Weighted clusters for the spin-1/2 Heisenberg model in a field on the triangular lattice, h = 0.8

Spins 1/2 sit on the infinite triangular lattice. Its 2D cell has one site (A), and A(1,0) is A shifted by (1,0) cells. Each cell's three bonds are equivalent, with J = 1: A–A(1,0), A–A(0,1), A–A(1,−1).
H = Σ J Sᵢ·Sⱼ − h Σ Sᶻᵢ counts each bond once, with h = 0.8 and ħ = 1. Bound the ground-state energy per site, e.

Bounds are rounded outwards (lower ones down, upper ones up), and a tiny safety margin can shift even round values. Unless stated otherwise, gaps and percentages come from the printed numbers.

Let c be the mean of ⟨S·S⟩ over the bonds and m that of ⟨Sᶻ⟩ over the sites. Then e = 3c − 0.8 m. Let each bond take the field (2/15)|J| from each end. One bond splits by its total Sᶻ, with levels −0.75, 0.25, 7/60, 23/60. Term by term, e ≥ −3 × 0.75 = −2.2500.

Any state bounds e from above. These repeat a unit along the given cell vectors, perhaps with commuting or disjoint gates on top, so that interval arithmetic can evaluate them on the infinite lattice.
optimized unit | repeated by | e ≤
three unentangled spins | (1,1) (1,−2) | −0.4105
three spins with 9 commuting gates exp(−iθSᶻSᶻ), one a bond, in local axes | (1,1) (1,−2) | −0.5390
one 15-site cluster | (3,−3) (1,4) | −0.5221
one 15-site cluster joined by two 4-site and one 3-site gate | (3,−3) (1,4) | −0.5529

For Anderson's cluster bound, spread one cell's total couplings, 3 for c and −0.8 for m, over the matching terms in a cluster, to make an operator W. Averaged over its symmetry copies, ⟨W⟩ = e in the ground state, so e ≥ λ for its lowest eigenvalue λ. The weights can be tuned, and other terms added with weights that cancel over equivalent places, since neither changes that average. These are six of 43 clusters tried with tuned weights, each the best trade-off of bound and simplicity in its size range, except V, picked as a weaker contrast:
I, A with four of its six neighbours: A, A(0,−1), A(−1,1), A(0,1), A(1,−1)
II, A with its six neighbours: A, A(1,0), A(−1,0), A(0,1), A(0,−1), A(1,−1), A(−1,1)
III, A with its six neighbours and two further sites: A, A(−1,0), A(0,−1), A(−1,1), A(1,0), A(0,1), A(1,−1), A(1,−2), A(−1,2)
IV, a triangle with its nine neighbours: A, A(1,0), A(0,1), A(1,1), A(1,−1), A(−1,1), A(−1,0), A(0,−1), A(2,0), A(0,2), A(2,−1), A(−1,2)
V, a triangle with three of its nine neighbours and six further sites: A, A(1,0), A(0,1), A(1,1), A(1,−1), A(−1,1), A(2,1), A(−2,1), A(1,2), A(1,−2), A(2,−2), A(−2,2)
VI, a bond with its eight neighbours and four further sites: A, A(1,0), A(0,1), A(1,−1), A(−1,0), A(2,0), A(0,−1), A(1,1), A(−1,1), A(2,−1), A(0,2), A(1,−2), A(−1,2), A(2,−2)

The table has certified lower bounds on e, with the number of free weights in brackets. The gap is from a row's best bound to the best trial state's energy, relative to that energy's magnitude, 0.5529.
cluster | sites | bonds | equal weights | tuned weights | added pair terms | added three-site terms | gap | seconds
I | 5 | 6 | −0.8301 | −0.7741 (2) | −0.7687 (4) | −0.7582 (5) | 37% | 0.2
II | 7 | 12 | −0.8367 | −0.6711 (2) | −0.6675 (4) | −0.6545 (8) | 18% | 0.8
III | 9 | 16 | −0.8051 | −0.6660 (7) | −0.6515 (23) | −0.6395 (79) | 16% | 4
IV | 12 | 24 | −0.7339 | −0.6363 (6) | −0.6292 (24) | −0.6172 (131)* | 12% | 47
V | 12 | 18 | −0.7780 | −0.7152 (5) | −0.6994 (19) | −0.6841 (83) | 24% | 29
VI | 14 | 29 | −0.7161 | −0.6278 (12) | −0.6164 (56) | not run | 11% | 31
A * marks a search that stopped early. On VI, tuned weights close 54% of the gap from −0.7161 and added pair terms 7.0%. The 9 sites of III beat the 12 of V by 0.0446.

Number the sites of VI from 1 to 14. Each row's terms share its weight evenly.
for | terms | equal weight | mean in a ground state of that W | tuned weight
c | 1–2 | 3/29 | 0.041 | 0.25
c | 1–3, 1–4, 2–3, 2–4 | 12/29 | −0.343 | 0.85
c | 1–5, 2–6 | 6/29 | −0.025 | 0.22
c | 1–7, 1–9, 2–8, 2–10 | 12/29 | −0.158 | 0.53
c | 3–8, 3–9, 4–7, 4–10 | 12/29 | −0.071 | 0.46
c | 3–11, 3–13, 4–12, 4–14 | 12/29 | −0.103 | 0.34
c | 5–7, 5–9, 6–8, 6–10 | 12/29 | −0.376 | 0.16
c | 7–12, 8–11, 9–13, 10–14 | 12/29 | −0.391 | 0.14
c | 11–13, 12–14 | 6/29 | −0.297 | 0.05
m | 1, 2 | −4/35 | 0.053 | −0.28
m | 3, 4 | −4/35 | −0.003 | −0.23
m | 5, 6 | −4/35 | 0.149 | −0.05
m | 7, 8, 9, 10 | −8/35 | 0.013 | −0.17
m | 11, 12, 13, 14 | −8/35 | 0.138 | −0.07
Equal weights let c be −0.391 on 7–12 but 0.041 on the equivalent 1–2. Tuning gives these two terms the weights 0.035 and 0.25, and both means become −0.194 in a mixture of the tuned W's lowest states. For total Sᶻ = −1, 0, 1, 2, 3, W's lowest levels are −0.6035, −0.6280, −0.6280, −0.6249, −0.6086, and no other sector goes below the least of them. With these rounded weights, interval Cholesky factorization proves W ≥ −0.6281, so e ≥ −0.6281. The table's −0.6278 comes from a separate certificate, with the weights tuned to seven decimals.

That optimum still tells apart operators that the lattice makes equivalent. Added terms equalize the sets (a), (b) and (c) in turn, each the best of up to four tried, using twelve of the 44 further free weights.
set | added terms | mean just before its turn | weight
(a) | SˣSˣ + SʸSʸ on 1–6, 2–5 | −0.040 | 0.0357
(a) | SˣSˣ + SʸSʸ on 1–11, 1–14, 2–12, 2–13 | −0.027 | 0.0631
(a) | SˣSˣ + SʸSʸ on 3–7, 3–10, 4–8, 4–9 | −0.038 | 0.0091
(a) | SˣSˣ + SʸSʸ on 5–12, 5–13, 6–11, 6–14 | −0.097 | −0.0726
(a) | SˣSˣ + SʸSʸ on 7–10, 8–9 | −0.053 | −0.0353
(b) | Sᶻ₁Sᶻ₆, Sᶻ₂Sᶻ₅ | −0.016 | 0.0213
(b) | Sᶻ₁Sᶻ₁₁, Sᶻ₁Sᶻ₁₄, Sᶻ₂Sᶻ₁₂, Sᶻ₂Sᶻ₁₃ | −0.007 | 0.0527
(b) | Sᶻ₃Sᶻ₁₀, Sᶻ₄Sᶻ₈, Sᶻ₃Sᶻ₇, Sᶻ₄Sᶻ₉ | −0.013 | 0.034
(b) | Sᶻ₅Sᶻ₁₂, Sᶻ₅Sᶻ₁₃, Sᶻ₆Sᶻ₁₁, Sᶻ₆Sᶻ₁₄ | −0.059 | −0.0724
(b) | Sᶻ₇Sᶻ₁₀, Sᶻ₈Sᶻ₉ | −0.033 | −0.0356
(c) | SˣSˣ + SʸSʸ on 3–12, 3–14, 4–11, 4–13 | −0.054 | 0.0749
(c) | SˣSˣ + SʸSʸ on 5–8, 5–10, 6–7, 6–9 | −0.086 | −0.0241
(c) | SˣSˣ + SʸSʸ on 5–11, 5–14, 6–12, 6–13 | −0.128 | −0.035
(c) | SˣSˣ + SʸSʸ on 7–8, 9–10 | −0.089 | −0.0178
(c) | SˣSˣ + SʸSʸ on 7–13, 8–14, 9–12, 10–11 | −0.086 | 0.002
The 14 earlier weights are now 0.257, 0.8849, 0.2327, 0.5365, 0.454, 0.366, 0.1122, 0.1137, 0.043, −0.3156, −0.2436, −0.0372, −0.1437, −0.0599. With this rounding, W ≥ −0.6211, so e ≥ −0.6211, a gain of 0.007. With unrounded weights, the three steps bring 34%, 34% and 32% of the gain. The table's −0.6164 comes from a separate certificate, with all 56 free weights tuned to seven decimals.

The best lower bound is the table's entry for VI with added pair terms, whose certificate isn't printed. So −0.6164 ≤ e ≤ −0.5529, which is 0.1424 to 0.2059 below the unentangled state's −0.4105. Diagonalizing 12 sites with periods (3,0) (2,−4) gives an uncertified −0.6049.
uncertified mean | optimum of cluster VI | best trial state | difference × coefficient in e
c | −0.1893 | −0.1619 | 0.0822
m | 0.0607 | 0.0839 | −0.0186
The last column adds up to 0.0636, which differs from cluster VI's gap of 0.0635 owing to rounding.

Retuning cluster IV, without added terms, at other values of h gives these bounds, beside its uncertified means:
h | e ≥ | c | m
0.2 | −0.6181 | −0.21 | 0.002
0.4 | −0.6204 | −0.20 | 0.02
0.6 | −0.6264 | −0.20 | 0.04
1 | −0.6507 | −0.19 | 0.08
1.2 | −0.6673 | −0.19 | 0.08
1.6 | −0.7186 | −0.15 | 0.17
Used as a trial state at another h, the original ground state has energy e + (−m)(h − 0.8), which can't be below that row's bound. Since e ≤ −0.5529, h = 1.6 gives m ≤ (−0.7186 + 0.5529)/(−0.8) ≤ 0.208 and h = 0.2 gives m ≥ (−0.6181 + 0.5529)/0.6 ≥ −0.109.